Delsarte–Yudin bounds for 42 particles on the sphere S⁶ with the long-range repulsion −r³

N = 42 classical particles lie on the unit sphere in ℝ⁷, and r is the chord between two. The energy E sums −r³ over all 861 pairs, and E₀ is its minimum. Particles may coincide.

Bounds are rounded outwards (lower ones down, upper ones up) after allowing for numerical error, which can move even a round value. Gaps and the slack on the trial come from the printed bounds.

With t = x·y = 1 − r²/2, a pair has f(t) = −(2 − 2t)^(3/2). The zonal polynomials of S⁶ are P₁ = t, P₂ = (7t² − 1)/6, P₃ = (3t³ − t)/2, P₄ = (33t⁴ − 18t² + 1)/16, P₅ = (143t⁵ − 110t³ + 15t)/48, … By the addition theorem, each structure factor S_k = 1 + (1/21) Σ_pairs P_k(t) is a sum of squares. For h = Σ c_k P_k,
E = 882 c₀ − 21 h(1) + Σ_pairs (f − h) + 21 Σ_(k≥1) c_k S_k,
so E₀ ≥ 882 c₀ − 21 h(1) if h ≤ f and c₁, c₂, … ≥ 0. Numerically f = −2.98 + 4.18 P₁ − 0.948 P₂ − 0.142 P₃ − 0.0480 P₄ − 0.0217 P₅ − 0.0115 P₆ + … The negative P₂ term rules out h = f.

Linear programs find h, and interval arithmetic proves h ≤ f. The dual optimum (uncertified) gives a particle w partners at each contact point t, and its first negative S_k shows the least degree worth trying next.
degree | t (w) with w ≥ 0.01 | f(t) | lower bound | next S_k ≤ −0.002 (k ≤ 14) | seconds
1 | −1 (21), 1 (20) | −8, 0 | −3528.00001 | – | 0.02

The best of 300 descents puts the particles on 2 sites, to within r = 0.02: 2 sites holding 21. Pairs of sites lie at t = −1 (×1). Its S_k start 0, 42, 0, 42, 0, 42. Its verified energy gives −3528.00001 ≤ E₀ ≤ −3527.99999. Random positions average −2569.0, so the correlation energy (the amount that the upper bound saves) is 959.0. Relative to the correlation energy, the gap is under 0.0001% at degree 1.

A short certificate is exactly
h = −4.0001 + 4 P₁,
with h ≤ f proved on 17 subintervals. It has h(1) = −0.0001 against f(1) = 0, so E₀ ≥ −3528.0861. Its slack on the trial is 0.0861. From unrounded values, the S_k supply under 0.1% of that. The table shares out the rest, assigning the trial's pairs to the nearest local minimum of f − h.
t | P₁ | f | h | pairs | share of slack
−1 | −1 | −8.0000 | −8.0001 | 441 | 51.2%
1 | 1 | 0 | −0.0001 | 420 | 48.8%

The same h gives E₀ ≥ −2.00005N² + 0.00005N for every N.
N | lower | trial's sites × occupancy | upper
40 | −3200.0780 | 2×20 | −3199.9999
41 | −3362.09 | 1×21 + 1×20 | −3359.99
42 | −3528.0861 | 2×21 | −3527.99999
43 | −3698.10 | 1×22 + 1×21 | −3695.99
44 | −3872.0946 | 2×22 | −3871.9999

Must particles come close? If all pairs have r ≥ r₀, h ≤ f is only needed there, and degree 14 gives E ≥ −3527.500 for r₀ = 0.02. That exceeds the upper bound, so every ground state has a pair with r < 0.02.